Temple's inequality for Rydberg atoms with blockade on a star with three arms

The bonds ⟨ij⟩ are 1–2, 1–3, 1–4. Each atom is 0 or 1 (excited, at energy δ), and bonded atoms are never both excited. Each allowed flip has amplitude −g. Enclose the lowest eigenvalue E₀ for
  (a) g = 1; δ = 1
  (b) g = 1; δ = −1
  (c) g = 1 on site 1 and 2 elsewhere; δ = 2 on site 1 and 1 elsewhere

Bounds on energies and overlaps are rounded outwards (lower ones down, upper ones up). Percentages come from the rounded numbers as printed.

(a) No off-diagonal element is positive, so by Perron–Frobenius some ground state is nonnegative and has every symmetry. Up to the site permutations (2 3 4) and (2 3), the amplitudes (with their weights) are ψ₁ on 0000 (1), ψ₂ on 1000 (1), ψ₃ on 0100 (3), ψ₄ on 0110 (3), ψ₅ on 0111 (1). The weight w counts the configurations that share an amplitude. H is symmetric for the squared norm Σ wψ², and ⟨H⟩ = Σ wψ(Hψ)/Σ wψ². On the amplitudes, H acts as
  (Hψ)₁ = −ψ₂ − 3ψ₃
  (Hψ)₂ = −ψ₁ + ψ₂
  (Hψ)₃ = −ψ₁ + ψ₃ − 2ψ₄
  (Hψ)₄ = −2ψ₃ + 2ψ₄ − ψ₅
  (Hψ)₅ = −3ψ₄ + 3ψ₅

Delete row and column 3. What is left maps (3, 2, 1, 1) to (−2, −1, 1, 0), so none of its levels is below the smallest entry-by-entry ratio of the second vector to the first (Barta). By interlacing, the second level of these equations is at least β = −2/3. Then ⟨(H − E₀)(H − β)⟩ ≥ 0 gives E₀ ≥ ⟨H⟩ − σ²/(β − ⟨H⟩), for a state of variance σ² with ⟨H⟩ < β (Temple), while E₀ ≤ ⟨H⟩.

ψ = (4, 1, 2, 1, 1) has Hψ = (−7, −3, −4, −3, 0), and
  ⟨ψ|ψ⟩ = 16 + 1 + 12 + 3 + 1 = 33
  ⟨ψ|Hψ⟩ = −28 − 3 − 24 − 9 = −64
  ⟨Hψ|Hψ⟩ = 49 + 9 + 48 + 27 = 133
So ⟨H⟩ = −64/33 ≤ −1.9393 and σ² = 133/33 − (64/33)² ≈ 0.2691. In terms of the three sums, Temple's bound is (β⟨ψ|Hψ⟩ − ⟨Hψ|Hψ⟩)/(β⟨ψ|ψ⟩ − ⟨ψ|Hψ⟩), so E₀ ≥ [−(2/3)·(−64) − 133]/[−(2/3)·33 + 64] = −271/126 ≥ −2.1508.

ψ = (9, 3, 5, 3, 2) has Hψ = (−18, −6, −10, −6, −3), and
  ⟨ψ|ψ⟩ = 81 + 9 + 75 + 27 + 4 = 196
  ⟨ψ|Hψ⟩ = −162 − 18 − 150 − 54 − 6 = −390
  ⟨Hψ|Hψ⟩ = 324 + 36 + 300 + 108 + 9 = 777
So ⟨H⟩ = −390/196 = −195/98 ≤ −1.9897 and σ² = 777/196 − (390/196)² ≈ 0.0050. Then E₀ ≥ [−(2/3)·(−390) − 777]/[−(2/3)·196 + 390] = −1551/778 ≥ −1.9936. This state's squared overlap with the ground state is at least (β − ⟨H⟩)/(β − E₀) (Eckart), and so by the lower bound at least 0.997.

Hence −1.9936 ≤ E₀ ≤ −1.9897, a gap of 0.20% of the trial energy's depth below the best unsymmetrized configuration (at 0). Numerically (uncertified) E₀ ≈ −1.99094, so the lower bound has 68% of the slack.

(b) Now
  (Hψ)₁ = −ψ₂ − 3ψ₃
  (Hψ)₂ = −ψ₁ − ψ₂
  (Hψ)₃ = −ψ₁ − ψ₃ − 2ψ₄
  (Hψ)₄ = −2ψ₃ − 2ψ₄ − ψ₅
  (Hψ)₅ = −3ψ₄ − 3ψ₅

Delete row and column 4. What is left maps (3, 2, 2, 1) to (−8, −5, −5, −3), so β = −3.

ψ = (1, 0, 1, 2, 3) has Hψ = (−3, −1, −6, −9, −15), and
  ⟨ψ|ψ⟩ = 1 + 3 + 12 + 9 = 25
  ⟨ψ|Hψ⟩ = −3 − 18 − 54 − 45 = −120
  ⟨Hψ|Hψ⟩ = 9 + 1 + 108 + 243 + 225 = 586
So ⟨H⟩ = −120/25 = −24/5 = −4.8 and σ² = 586/25 − (120/25)² = 0.4. Then E₀ ≥ [−3·(−120) − 586]/[−3·25 + 120] = −226/45 ≥ −5.0223.

ψ = (4, 1, 6, 10, 16) has Hψ = (−19, −5, −30, −48, −78), and
  ⟨ψ|ψ⟩ = 16 + 1 + 108 + 300 + 256 = 681
  ⟨ψ|Hψ⟩ = −76 − 5 − 540 − 1440 − 1248 = −3309
  ⟨Hψ|Hψ⟩ = 361 + 25 + 2700 + 6912 + 6084 = 16082
So ⟨H⟩ = −3309/681 = −1103/227 ≤ −4.8590 and σ² = 16082/681 − (3309/681)² ≈ 0.0051. Then E₀ ≥ [−3·(−3309) − 16082]/[−3·681 + 3309] = −6155/1266 ≥ −4.8618. This state's squared overlap with the ground state is at least 0.998.

Hence −4.8618 ≤ E₀ ≤ −4.8590, a gap of 0.15% of the trial energy's depth below the best unsymmetrized configuration (at −3). Numerically E₀ ≈ −4.85991, so the lower bound has 68% of the slack.

(c) Now
  (Hψ)₁ = −ψ₂ − 6ψ₃
  (Hψ)₂ = −ψ₁ + 2ψ₂
  (Hψ)₃ = −2ψ₁ + ψ₃ − 4ψ₄
  (Hψ)₄ = −4ψ₃ + 2ψ₄ − 2ψ₅
  (Hψ)₅ = −6ψ₄ + 3ψ₅

Delete row and column 3. What is left maps (1, 1, 2, 3) to (−1, 1, −2, −3), so β = −1.

ψ = (4, 1, 3, 2, 2) has Hψ = (−19, −2, −13, −12, −6), and
  ⟨ψ|ψ⟩ = 16 + 1 + 27 + 12 + 4 = 60
  ⟨ψ|Hψ⟩ = −76 − 2 − 117 − 72 − 12 = −279
  ⟨Hψ|Hψ⟩ = 361 + 4 + 507 + 432 + 36 = 1340
So ⟨H⟩ = −279/60 = −4.65 and σ² = 1340/60 − (279/60)² ≈ 0.7108. Then E₀ ≥ [279 − 1340]/[−60 + 279] = −1061/219 ≥ −4.8448.

ψ = (13, 2, 10, 8, 6) has Hψ = (−62, −9, −48, −36, −30), and
  ⟨ψ|ψ⟩ = 169 + 4 + 300 + 192 + 36 = 701
  ⟨ψ|Hψ⟩ = −806 − 18 − 1440 − 864 − 180 = −3308
  ⟨Hψ|Hψ⟩ = 3844 + 81 + 6912 + 3888 + 900 = 15625
So ⟨H⟩ = −3308/701 ≤ −4.7189 and σ² = 15625/701 − (3308/701)² ≈ 0.0209. Then E₀ ≥ [3308 − 15625]/[−701 + 3308] ≥ −4.7246. This state's squared overlap with the ground state is at least 0.998.

Hence −4.7246 ≤ E₀ ≤ −4.7189, a gap of 0.12% of the trial energy's depth below the best unsymmetrized configuration (at 0). Numerically E₀ ≈ −4.72111, so the lower bound has 61% of the slack.